A sum of squares for a compass model on a graph of five sites and five bonds

Each site has a spin ½ with Pauli matrices X, Y, Z, and a string is a product of these. Enclose the lowest eigenvalue E₀ of
  (a) H = −X₁X₂ − Z₁Z₃ + 3Y₂Y₃ − 2X₃X₄ + 3Z₄Z₅
  (b) H = −X₁X₂ − X₁X₃ − Y₂Y₃ − Z₃Z₄ − X₄X₅
  (c) H = −Z₁Z₂ − X₁X₃ − Y₂Y₃ − Z₃Z₄ − X₄X₅

Bounds are rounded outwards (lower ones down, upper ones up). Unless stated otherwise, percentages come from the rounded numbers as printed.

(a) Giving each term its own lowest eigenvalue, E₀ ≥ −10. The aim is to write the energy as a constant plus squares A†A, whose means cannot be negative. In A†A, two strings with real coefficients leave a cross term only if they commute, and a relative factor i reverses that. Take
  A₁ = 3 − 10X₃X₄ − iX₁Z₂Y₃ + 9iX₃Y₄Z₅
    A₁†A₁ = 191 − 60X₃X₄ − 20X₁Z₂Z₃X₄ + 180Z₄Z₅
  A₂ = 3 − Z₁Z₃ + 3Y₂Y₃ − X₃X₄ + iX₁Z₂Y₃
    A₂†A₂ = 21 − 6Z₁Z₃ + 18Y₂Y₃ − 6X₃X₄ − 6X₁X₂ + 2X₁Z₂Z₃X₄
Let W = A₁†A₁ + 10A₂†A₂, and compare it with the energy term by term:
operator | coefficient in W | in 60H
X₁X₂ | 10·(−6) = −60 | −60
Z₁Z₃ | 10·(−6) = −60 | −60
Y₂Y₃ | 10·18 = 180 | 180
X₃X₄ | −60 + 10·(−6) = −120 | −120
Z₄Z₅ | 180 | 180
X₁Z₂Z₃X₄ | −20 + 10·2 = 0 | 0
1 | 191 + 10·21 = 401 | 0
So 60H = W − 401. As ⟨W⟩ ≥ 0, E₀ ≥ −401/60 ≥ −6.6834.

For an upper bound, start from the uniform mixture with Y₂Y₃ = Z₄Z₅ = −1. With c = cos θ and s = sin θ, U = exp(iθG/2) has U†PU = cP + i·sPG if P anticommutes with G. Apply U in turn for
  G = Y₂Z₃X₄, c₁ = 24/25, s₁ = −7/25
  G = Z₁Y₂X₃, c₂ = 24/25, s₂ = 7/25
  G = X₁Z₂Y₃, c₃ = 24/25, s₃ = −7/25
Only products of the fixed strings have nonzero means in the starting state, so ⟨X₁X₂⟩ = −c₁c₂s₃ = 4032/15625, ⟨Z₁Z₃⟩ = c₁s₂ = 168/625, ⟨Y₂Y₃⟩ = −c₁c₂c₃ = −13824/15625, ⟨X₃X₄⟩ = −s₁c₃ = 168/625, ⟨Z₄Z₅⟩ = −c₁ = −24/25. This gives ⟨H⟩ = −4032/15625 − 168/625 + 3·(−13824/15625) − 2·(168/625) + 3·(−24/25) ≤ −6.5986.

Hence −6.6834 ≤ E₀ ≤ −6.5986, a gap of 1.3% of the trial energy's depth below the spectrum's mean (at 0). Numerically (uncertified) E₀ ≈ −6.6557, so the upper bound has 67% of the slack. Of the unrounded lower bound's slack in the ground state, in shares rounded to add up, the squares in turn hold 21%, 79%.

(b) Term by term, E₀ ≥ −5. Take
  A₁ = X₁X₂ − 2Y₂Y₃ − 2iX₁Z₂Y₃
    A₁†A₁ = 9 − 4Y₂Y₃ − 8X₁X₂
  A₂ = 2 − Z₃Z₄ − 2X₄X₅
    A₂² = 9 − 4Z₃Z₄ − 8X₄X₅
  A₃ = 4 − 5X₁X₃ + 2iX₁Y₂Z₃ − 2iX₁Y₃Z₄
    A₃†A₃ = 49 − 40X₁X₃ − 20Y₂Y₃ − 20Z₃Z₄
Let W = 5A₁†A₁ + 5A₂² + A₃†A₃:
operator | in W | in 40H
X₁X₂ | 5·(−8) = −40 | −40
X₁X₃ | −40 | −40
Y₂Y₃ | 5·(−4) − 20 = −40 | −40
Z₃Z₄ | 5·(−4) − 20 = −40 | −40
X₄X₅ | 5·(−8) = −40 | −40
1 | 5·9 + 5·9 + 49 = 139 | 0
So 40H = W − 139. Thus E₀ ≥ −3.475.

For an upper bound, start from the uniform mixture with X₁X₂ = X₁X₃ = X₄X₅ = 1. Apply U in turn for
  G = X₁Y₃Z₄, c₁ = 15/17, s₁ = 8/17
  G = X₁Z₂Y₃, c₂ = 12/13, s₂ = −5/13
Then ⟨X₁X₂⟩ = c₂ = 12/13, ⟨X₁X₃⟩ = c₁c₂ = 180/221, ⟨Y₂Y₃⟩ = −s₂ = 5/13, ⟨Z₃Z₄⟩ = s₁c₂ = 96/221, ⟨X₄X₅⟩ = c₁ = 15/17. This gives ⟨H⟩ = −12/13 − 180/221 − 5/13 − 96/221 − 15/17 = −760/221 ≤ −3.4389.

Hence −3.475 ≤ E₀ ≤ −3.4389, a gap of 1.0% of the trial energy's depth below the spectrum's mean (at 0). Numerically E₀ ≈ −3.4495, so the lower bound has 71% of the slack. The squares hold 50%, 49%, 1%.

(c) Term by term, E₀ ≥ −5. Take
  A₁ = 3 − 3X₁X₃ − 3Y₂Y₃ − 2iY₁Z₂X₃ + 2iZ₁X₂Y₃ − iZ₃Y₄X₅
    A₁†A₁ = 36 − 18X₁X₃ − 18Y₂Y₃ − 24Z₁Z₂ + 6X₁Y₃Y₄X₅ − 6Y₂X₃Y₄X₅
  A₂ = 3Z₃ − 4Z₄ + iY₂X₃ − iX₁Y₃ + 3iY₄X₅
    A₂†A₂ = 36 − 24Z₃Z₄ − 6Y₂Y₃ − 6X₁X₃ − 24X₄X₅ + 6Y₂X₃Y₄X₅ − 6X₁Y₃Y₄X₅
Let W = A₁†A₁ + A₂†A₂:
operator | in W | in 24H
Z₁Z₂ | −24 | −24
X₁X₃ | −18 − 6 = −24 | −24
Y₂Y₃ | −18 − 6 = −24 | −24
Z₃Z₄ | −24 | −24
X₄X₅ | −24 | −24
X₁Y₃Y₄X₅ | 6 − 6 = 0 | 0
Y₂X₃Y₄X₅ | −6 + 6 = 0 | 0
1 | 36 + 36 = 72 | 0
So 24H = W − 72. Thus E₀ ≥ −3.

For an upper bound, start from the uniform mixture with Y₂Y₃ = X₄X₅ = 1. Apply U in turn for
  G = Z₁X₂Y₃, c₁ = 21/29, s₁ = −20/29
  G = X₁Y₂Z₃, c₂ = 21/29, s₂ = 20/29
  G = Z₃Y₄X₅, c₃ = 15/17, s₃ = 8/17
Then ⟨Z₁Z₂⟩ = −s₁ = 20/29, ⟨X₁X₃⟩ = c₁s₂c₃ = 6300/14297, ⟨Y₂Y₃⟩ = c₁c₂c₃ = 6615/14297, ⟨Z₃Z₄⟩ = s₃ = 8/17, ⟨X₄X₅⟩ = c₃ = 15/17. This gives ⟨H⟩ = −20/29 − 6300/14297 − 6615/14297 − 8/17 − 15/17 ≤ −2.9459.

Hence −3 ≤ E₀ ≤ −2.9459, a gap of 1.8% of the trial energy's depth below the spectrum's mean (at 0). Numerically E₀ ≈ −3.0000, so the upper bound has all of the slack.